Ground-state bootstrap of a double well coupled to three harmonic modes

On the whole of ℝ⁴, with ħ = 1, H = ½(p_x² + p_y² + p_z² + p_w²) + V and
  V = 0.5(x² − 1)² + 0.25(y − x²/4)² + 0.5(z − x²/2)² + 3(w − x)².
Bound the ground energy E₀ on both sides.

Bounds, including derived ones, are rounded outwards (lower ones down, upper ones up). Widths and growth factors come from the printed numbers, and keep two significant digits.

Expanded, V = 0.640625x⁴ − 0.125x²y − 0.5x²z + 2x² − 6xw + 0.25y² + 0.5z² + 3w² + 0.5. The ground state is invariant under (x, w) → (−x, −w). The partial derivatives of V are
  V_x = 2.5625x³ − 0.25xy − xz + 4x − 6w
  V_y = −0.125x² + 0.5y
  V_z = −0.5x² + z
  V_w = −6x + 6w
Stationarity, ⟨[H, O]⟩ = 0, gives
  O = xp_x: ⟨p_x²⟩ = (41⟨x⁴⟩ − 4⟨x²y⟩ − 16⟨x²z⟩ + 64⟨x²⟩ − 96⟨xw⟩)/16
  O = yp_y: ⟨p_y²⟩ = −0.125⟨x²y⟩ + 0.5⟨y²⟩
  O = zp_z: ⟨p_z²⟩ = −0.5⟨x²z⟩ + ⟨z²⟩
  O = wp_w: ⟨p_w²⟩ = −6⟨xw⟩ + 6⟨w²⟩
  O = p_y: −0.125⟨x²⟩ + 0.5⟨y⟩ = 0
  O = p_z: −0.5⟨x²⟩ + ⟨z⟩ = 0
So E₀ = ⟨ε⟩, with ε = 1.921875x⁴ − 0.3125x²y − 1.25x²z + 4x² − 12xw + 0.5y² + z² + 6w² + 0.5.

Every state has ⟨O†O⟩ ≥ 0, and the ground state also has ⟨O†[H, O]⟩ ≥ 0, as O cannot lower its energy. For O = ∂_x + W, with a polynomial W, these are ⟨P⟩ ≥ 0 and ⟨N⟩ ≥ 0, where
  P = xV_x + W² − W_x, N = ½V_xx − 2WV_x + 0.5|∇W|², and likewise in the other variables.

From below:
  O = ∂_x + 1.9x − 1.6w: P₁ = 2.5625x⁴ − 0.25x²y − x²z + 7.61x² − 12.08xw + 2.56w² − 1.9
  O = ∂_y + 0.7y − 0.2x²: P₂ = 0.04x⁴ − 0.405x²y + 0.99y² − 0.7
  O = ∂_z + z − 0.5x²: P₃ = 0.25x⁴ − 1.5x²z + 2z² − 1
  O = ∂_w − 1.6x + 1.8w: P₄ = 2.56x² − 11.76xw + 9.24w² − 1.8
  ε − 0.5P₁ − 0.5P₂ − 0.5P₃ − 0.5P₄ = 0.495625x⁴ + 0.015x²y − 1.085x² − 0.08xw + 0.005y² + 0.1w² + 3.2
This equals 2.56 + Σ vᵀGv, where the positive pivots of G's Gaussian elimination show that it is a sum of squares:
  v = (y, x², 1), G = [0.005, 0.0075, 0; 0.0075, 0.495625, −0.5525; 0, −0.5525, 0.64], pivots ≈ 0.0050, 0.48, 0.0098
  v = (w, x), G = [0.1, −0.04; −0.04, 0.02], pivots ≈ 0.10, 0.0040
Hence E₀ ≥ 2.56.

Give weight 1 to x and weight 2 to y, z, w and each momentum. Both conditions, for all O up to a total weight, and stationarity, for products of two such O, form a semidefinite program in the moments. Its least and greatest ⟨H⟩ bound E₀, and its duals are checked exactly. The width between the bounds is relative to the zero-point energy, E₀ − min V ≈ 3.09.

constraints | free moments | lower | upper | width | seconds
⟨V⟩ with position moments only | 11 | 0 | none | — | 0.009
weight 2, without ⟨O†[H, O]⟩ ≥ 0 | 8 | 2.65 | none | — | 0.01
weight 2 (10 operators) | 8 | 2.65 | 3.26 | 0.20 | 0.03
weight 3 (18 operators) | 24 | 3.071 | 3.21 | 0.045 | 0.06
weight 4 (54 operators) | 66 | 3.091108 | 3.09125 | 4.6×10⁻⁵ | 0.9
weight 5 (90 operators) | 176 | 3.0911363 | 3.0911394 | 1.0×10⁻⁶ | 11

Trial states give E₀ ≤ 3.62 (Hartree product) and E₀ ≤ 3.0911380 (20 oscillator states a variable). The bootstrap's upper bound passes the first at weight 2.

With constraints left out at weight 4, each bound's distance from the opposite end of the best interval, [3.0911363, 3.0911380], grows by the factor in brackets:

restriction | lower | upper
no product of two momenta | 3.0895 (×55) | 3.107 (×140)
⟨O†O⟩ only without momenta | 2.38 (×24000) | 3.1002 (×80)
⟨O†O⟩ only to weight 3 | 3.09067 (×16) | 3.0983 (×63)
no O of weight 4 acts on x | 3.0813 (×330) | 3.184 (×820)
no O of weight 4 acts on z | 3.09088 (×8.6) | 3.0948 (×32)

The same constraints bound other means. The further columns are uncertified.

mean of | certified at weight 4 | a loose optimum at weight 2, without ⟨O†[H, O]⟩ ≥ 0 | Hartree product state
y | [0.13184, 0.13190] | 0.27 | 0.14
z | [0.26369, 0.26380] | 0.53 | 0.28
x² | [0.52738, 0.52759] | 1.06 | 0.56
y² | [0.72845, 0.72848] | 0.78 | 0.73
z² | [0.59056, 0.59062] | 0.78 | 0.58
w² | [0.56992, 0.57017] | 1.08 | 0.58
x²y² | [0.39253, 0.39269] | not fixed | 0.41
z²w² | [0.37439, 0.37458] | not fixed | 0.34
y²w² | [0.42255, 0.42274] | not fixed | 0.42

The covariance of x² and y² is in [0.00819, 0.00853], so they are correlated. O = x + 0.92w + 0.06xy + 0.16xz − 0.11x³ has zero mean, ⟨O[H, O]⟩ ≤ 0.8397 and ⟨O²⟩ ≥ 1.6592, so E₁ − E₀ ≤ 0.507 (diagonalization gives 0.490). The harmonic approximation min V + ½Σω, with min V ≈ 0 and ω ≈ 0.69, 0.86, 1.51, 3.89, gives 3.475, which is provably too high.